Error bounds on the quadrupole moment Θ_xx of 1H-benzotriazole

1H-Benzotriazole, C₆H₅N₃, has the SMILES c1ccc2[nH]nnc2c1, whose order numbers its heavy atoms. It is held planar, with these (y, z) in Å: C1 (0.94, −1.63), C2 (−0.48, −1.72), C3 (−1.28, −0.59), C4 (−0.62, 0.65), N5 (−1.03, 1.95), N6 (0.05, 2.79), N7 (1.13, 2.09), C8 (0.78, 0.75), C9 (1.58, −0.40). Hydrogens lie on the outer bisectors, with C–H = 1.09 Å and N–H = 1.01 Å. Ĥ is the Coulomb Hamiltonian of 8 of its 10 valence π electrons (54 electrons in all are frozen) in 8 orbitals: π₂² π₃² π₄² π₅² of Hartree–Fock (RHF) in 6-31G, and the 4 virtual π combinations closest to the STO-3G space. Its rounded integrals define a finite-basis problem, not the continuum one. Energies are in mEh, with totals counted from E(RHF) = −393.238 Eh. The Fock levels are π₂ −500 (19% each on C1 and C2), π₃ −457 (32% on N7), π₄ −344, π₅ −332 (25% on C3), π₆ 149 (29% on N6), π₇ 227, π₈ 266 (23% on N7) and π₉ 443 (19% on C8). Percentages are uncertified weights of orbitals on atoms and, below, of vectors in excitations i → a of the RHF determinant (only the largest are listed).

ψ is the lowest of 1764 ¹A′ states (in Cs), and A is the quadrupole moment Θ_xx, ½Σq(3x² − r²) over all charges q, about the centre of nuclear charge (in ea₀²). Operators are projected on these states. Atomic orbitals are the valence STO-3G functions, projected on all valence π orbitals, inactive ones included, and Löwdin-orthogonalized. Enclose ⟨A⟩ in ψ from the means E, a and standard deviations σ, Δ of Ĥ, A in trial states φ: configuration interaction truncated by excitation rank. A sharp floor under the second level may be used. Bounds are rounded outwards. Widths are taken from the printed bounds; other table entries, intermediate steps and diagnostics use unrounded values.

As an exception, ratios quoted in the text come from the printed numbers. Bounds on sin θ and the margin after ± are rounded up, and the worst-case cos θ down.

The one-electron matrix of A has the rounded eigenvalues 0.2, 1.38, 4.05, 4.1, 5.96, 7.35, 8.14, 8.55, and the nuclei and frozen electrons add −40.84. Filling the unrounded ones from either end with 4 pairs gives A₋ = −21.4 ≤ A ≤ A₊ = 19.2. Shell by shell, RHF gives −40.842 (nuclei and frozen electrons) + 2×4.726 (π₂) + 2×4.456 (π₃) + 2×4.398 (π₄) + 2×4.715 (π₅) ≈ −4.25. The determinant's Δ² = 2×2.39² (π₄ → π₈) + 2×1.83² (π₃ → π₇) + 2×1.45² (π₂ → π₆) + 2×1.42² (π₅ → π₇) + 2×1.08² (π₃ → π₉) + 2×0.875² (π₃ → π₆) + … ≈ 5.72², and its σ² = 264² is 8.1% π₄ π₅ → π₆ π₇, 5.2% π₃ π₅ → π₆ π₈ and 4.4% π₅² → π₇². The second ¹A′ level (30% π₅ → π₆), rounded down, is β = 145. A verified Cholesky factorization of Ĥ − β plus a rank-one term proves that only ψ lies below it (this step needs the whole matrix, and is not timed below).

Write ψ = φ cos θ + χ sin θ, with χ ⊥ φ. Any admixture of levels above β adds to the spread of φ's energy, so (Temple, Eckart) tan θ ≤ σ/(β − E), which for CISD is 96.71/(145 + 80.1): at worst, sin θ = 0.3948 and cos θ = 0.9187. If B ⪰ 0 has mean b in φ, Cauchy–Schwarz gives ⟨B⟩ ≥ ⟨ψ|B|φ⟩²/b ≥ (b cos θ − Δ sin θ)²/b for a positive bracket (Weinhold). Here a = −4.03 and Δ = 5.024. For B = A + 21.4 the bracket is 17.37×0.9187 − 5.024×0.3948 = 13.97, so ⟨A⟩ ≥ −21.4 + 13.97²/17.37 ≈ −10.2. For B = 19.2 − A the bracket is 23.23×0.9187 − 5.024×0.3948 = 19.36, so ⟨A⟩ ≤ 19.2 − 19.36²/23.23 ≈ 3.1. Without Δ, the bound a ± (A₊ − A₋) sin θ = −4.03 ± 16.1 is 2.4 times as wide.

The same steps for each trial state, with the milliseconds taken to find it, give:
φ | dimension | ms | E | σ | a | Δ | sin θ ≤ | lower | upper
RHF | 1 | <0.1 | 0.0 | 264 | −4.25 | 5.72 | 0.877 | −20.8 | 17.6
CISD | 153 | 1 | −80.1 | 96.7 | −4.03 | 5.02 | 0.395 | −10.2 | 3.1
CISDT | 569 | 14 | −81.3 | 89.8 | −4.02 | 5.00 | 0.369 | −9.7 | 2.5
CISDTQ | 1195 | 140 | −86.7 | 19.9 | −3.97 | 4.91 | 0.0858 | −5.0 | −2.9
CISDTQ5 | 1611 | 380 | −86.7 | 16.7 | −3.97 | 4.91 | 0.0718 | −4.8 | −3.1
CISDTQ56 | 1747 | 410 | −86.8 | 1.72 | −3.97 | 4.91 | 0.00744 | −4.05 | −3.89

The RHF value, −4.252, is first excluded by CISDTQ56, and that proves that correlation in this space raises ⟨A⟩ by 0.20 to 0.37 ea₀². ⟨A⟩ is negative, as CISDTQ is the first to prove. The width at CISDTQ56 is 57% of 0.281, the distance from RHF's −4.252 to the uncertified true −3.971.

Diagonalization (uncertified) gives E₀ = −86.84 and ⟨A⟩ = −3.971, and locates the slack. For some of the trial states, the table compares the bound on sin θ that an exact E₀ would allow with the true value, and then shows what the error χ is made of and how much it changes ⟨A⟩:
φ | E − E₀ | Eckart's √((E − E₀)/(β − E₀)) | true sin θ | χ | cosine of χ and (A − a)φ | linear term, sin 2θ ⟨χ, Aφ⟩ | ⟨A⟩ − a
CISD | 6.7 | 0.18 | 0.077 | 66% quadruples | 0.056 | 0.043 | 0.062
CISDT | 5.5 | 0.16 | 0.067 | 87% quadruples | 0.045 | 0.030 | 0.046
CISDTQ | 0.18 | 0.028 | 0.0094 | 59% 6-fold excitations | 0.028 | 0.0026 | 0.0030
CISDTQ5 | 0.12 | 0.023 | 0.0074 | 95% 6-fold excitations | 0.016 | 0.0012 | 0.0015
CISDTQ56 | 0.00092 | 0.0020 | 0.00054 | 72% 8-fold excitations | 0.0038 | 2.0×10⁻⁵ | 2.2×10⁻⁵

At CISDT, the bound on sin θ is 5.5 times the truth: it allows for an error only 232 above E₀, while the root-mean-square excitation is 1340. For CISDT, (A − a)φ is 87% singles and χ mainly quadruples, and taking the two as parallel overstates the linear term 22-fold.

With CISDTQ56's sin θ ≤ 0.00744, other observables are bounded too:
observable | range | RHF | a | Δ | lower | upper
π population of C3, the number of electrons in its atomic orbital | [0.03, 2] | 1.066 | 1.050 | 0.590 | 1.041 | 1.059
spatial extent, Σr² over the 8 active electrons, about the centre of nuclear charge (in a₀²) | [80.4, 157.6] | 123.52 | 123.44 | 9.40 | 123.29 | 123.58